The transverse-field Ising model on a ring of 3 linked tetrahedra, at Γ = 1.5

With Pauli matrices on 12 sites, H = C − Γ Σ Xᵢ and C = Σ J ZᵢZⱼ over 21 bonds:
J = 1 on 1–2, 1–3, 2–3, 2–4, 3–4, 5–6, 5–7, 6–7, 6–8, 7–8, 9–10, 9–11, 10–11, 10–12, 11–12
J = −1 on 1–4, 1–12, 4–5, 5–8, 8–9, 9–12
Bound the lowest energy E₀.

Bounds are rounded outwards (lower ones down, upper ones up), and the values g(b) are rounded down before they are summed. Errors come from the printed bounds.

C is least, −15, in 2 configurations, such as {2,3,6,7,10,11} down, which frustrates 2–3, 6–7, 10–11. So −15 − 12×1.5 = −33 ≤ E₀ ≤ −18, the energy with every X = 1. Give each site half of its bonds' energy, of size at most ½Σ|J|. Xᵢ anticommutes with that, so E₀ ≥ −6×√(1.5² + 1.5²) − 6×√(1.5² + 2²) ≥ −27.728. That ignores frustration. Sharing out only 0.85C, and bounding the rest by C's minimum, E₀ ≥ −0.15×15 − 6×√(1.5² + 1.275²) − 6×√(1.5² + 1.7²) ≥ −27.665.

No off-diagonal element is positive, so E₀ ≥ min Hψ/ψ over configurations, for any ψ > 0 (Barta). Take ψ = r^(C/2) with r = 0.735. If flipping site i raises C by 2bᵢ, then Hψ/ψ = Σ g(bᵢ) with g(b) = −b/2 − 1.5×0.735ᵇ, which is at least −2.438 at b = 4, −2.096 at 3, −1.811 at 2, −1.603 at 1, −1.5 at 0, −1.541 at −1, −1.777 at −2, −2.278 at −3, −3.14 at −4. The worst configuration at each value of C:
C | configurations | down spins of the worst | Hψ/ψ
−15 | 2 | {2,3,6,7,10,11} | 6g(4) + 6g(1) ≥ −24.246
−13 | 12 | {2,3,6,7,10} | 4g(4) + g(3) + 2g(2) + 4g(1) + g(−1) ≥ −23.423
−11 | 30 | {2,3,6,10} | 2g(4) + 2g(3) + 4g(2) + 2g(1) + 2g(−1) ≥ −22.6
−9 | 88 | {2,3,6,7,9,10} | 3g(4) + g(2) + 6g(1) + g(0) + g(−2) ≥ −22.02
−7 | 282 | {2,3,6,7} | 4g(4) + 4g(1) + 2g(0) + 2g(−3) ≥ −23.72
−5 | 468 | {1,2,4,5,8,9} | 2g(4) + g(3) + 2g(2) + 2g(1) + g(0) + 3g(−1) + g(−4) ≥ −23.063
−3 | 438 | {1,4,5,8} | 2g(4) + 2g(2) + 4g(1) + 2g(−2) + 2g(−3) ≥ −23.02
−1 | 624 | {1,2,4,5,8} | g(4) + g(3) + 2g(2) + 2g(1) + g(0) + g(−1) + 2g(−2) + 2g(−3) ≥ −22.513
1 | 870 | {1,2,3,6,7} | 2g(4) + g(2) + 2g(1) + g(0) + 2g(−1) + g(−2) + 2g(−3) + g(−4) ≥ −23.948
3 | 532 | {1,2,3,6} | g(3) + 3g(2) + g(0) + 3g(−1) + g(−2) + 2g(−3) + g(−4) ≥ −23.125
5 | 282 | {1,2,3,4,6,7} | g(4) + g(2) + 2g(1) + g(0) + 3g(−2) + 4g(−3) ≥ −23.398
7 | 312 | {1,2,3,4,6} | g(3) + g(2) + 2g(0) + g(−1) + 3g(−2) + 4g(−3) ≥ −22.891
9 | 126 | {1,2,3,6,7,8} | 2g(2) + 4g(−1) + 2g(−2) + 2g(−3) + 2g(−4) ≥ −24.176
11 | 12 | {1,2,3,4,6,8} | 2g(1) + 6g(−2) + 4g(−3) ≥ −22.98
13 | 18 | {1,2,3,4,8} | g(0) + 2g(−1) + 4g(−2) + 4g(−3) + g(−4) ≥ −23.942
So Barta's bound is E₀ ≥ −24.246.

The eigenvector certifies −21.92778 ≤ E₀ ≤ −21.92777. It has mean X ≈ 0.72, and weight ≈ 0.12 on the 2 minima of C. Optimized Barta and Rayleigh bounds, with sizes counted after symmetry, and errors from that upper end relative to the 3.92777 that it gains below −18:
  log ψ ∝ C (1 parameter): −24.230 (59%) and −21.502 (11%)
  a weight per bond (4 parameters): −22.935 (26%) and −21.637 (7.4%)
  + ZᵢZⱼ at distance 2 (6 parameters): −22.691 (19%) and −21.858 (1.8%)
  + all ZᵢZⱼ (9 parameters, 0.1 s): −22.435 (13%) and −21.893 (0.89%)
  + any function of each bᵢ (12 parameters, 0.1 s): −22.181 (6.4%) and −21.910 (0.45%)
Minimizing ⟨H⟩ subject only to ⟨O†O⟩ ≥ 0 needs no enumeration. It gives −22.478 (14%; 29 moments) with O spanned by 1 and single Paulis, −22.478 (14%; 66 moments) with bond ZZ too and −21.984 (1.4%; 402 moments, 0.7 s) with all bond strings.

The two simple lower bounds at other fields, each retuned, with wC shared out among the sites and the rest bounded by C's minimum:
Γ | w | anticommutation ≥ | r | Barta ≥ | E₀ ≤
0.25 | 0.15 | −17.12 | 0.44 | −15.72 | −15.23
1 | 0.6 | −23.45 | 0.66 | −20.10 | −18.27
3 | 1 | −41.76 | 0.8464 | −39.48 | −37.77
10 | 1 | −121.86 | 0.9508 | −121.09 | −120.52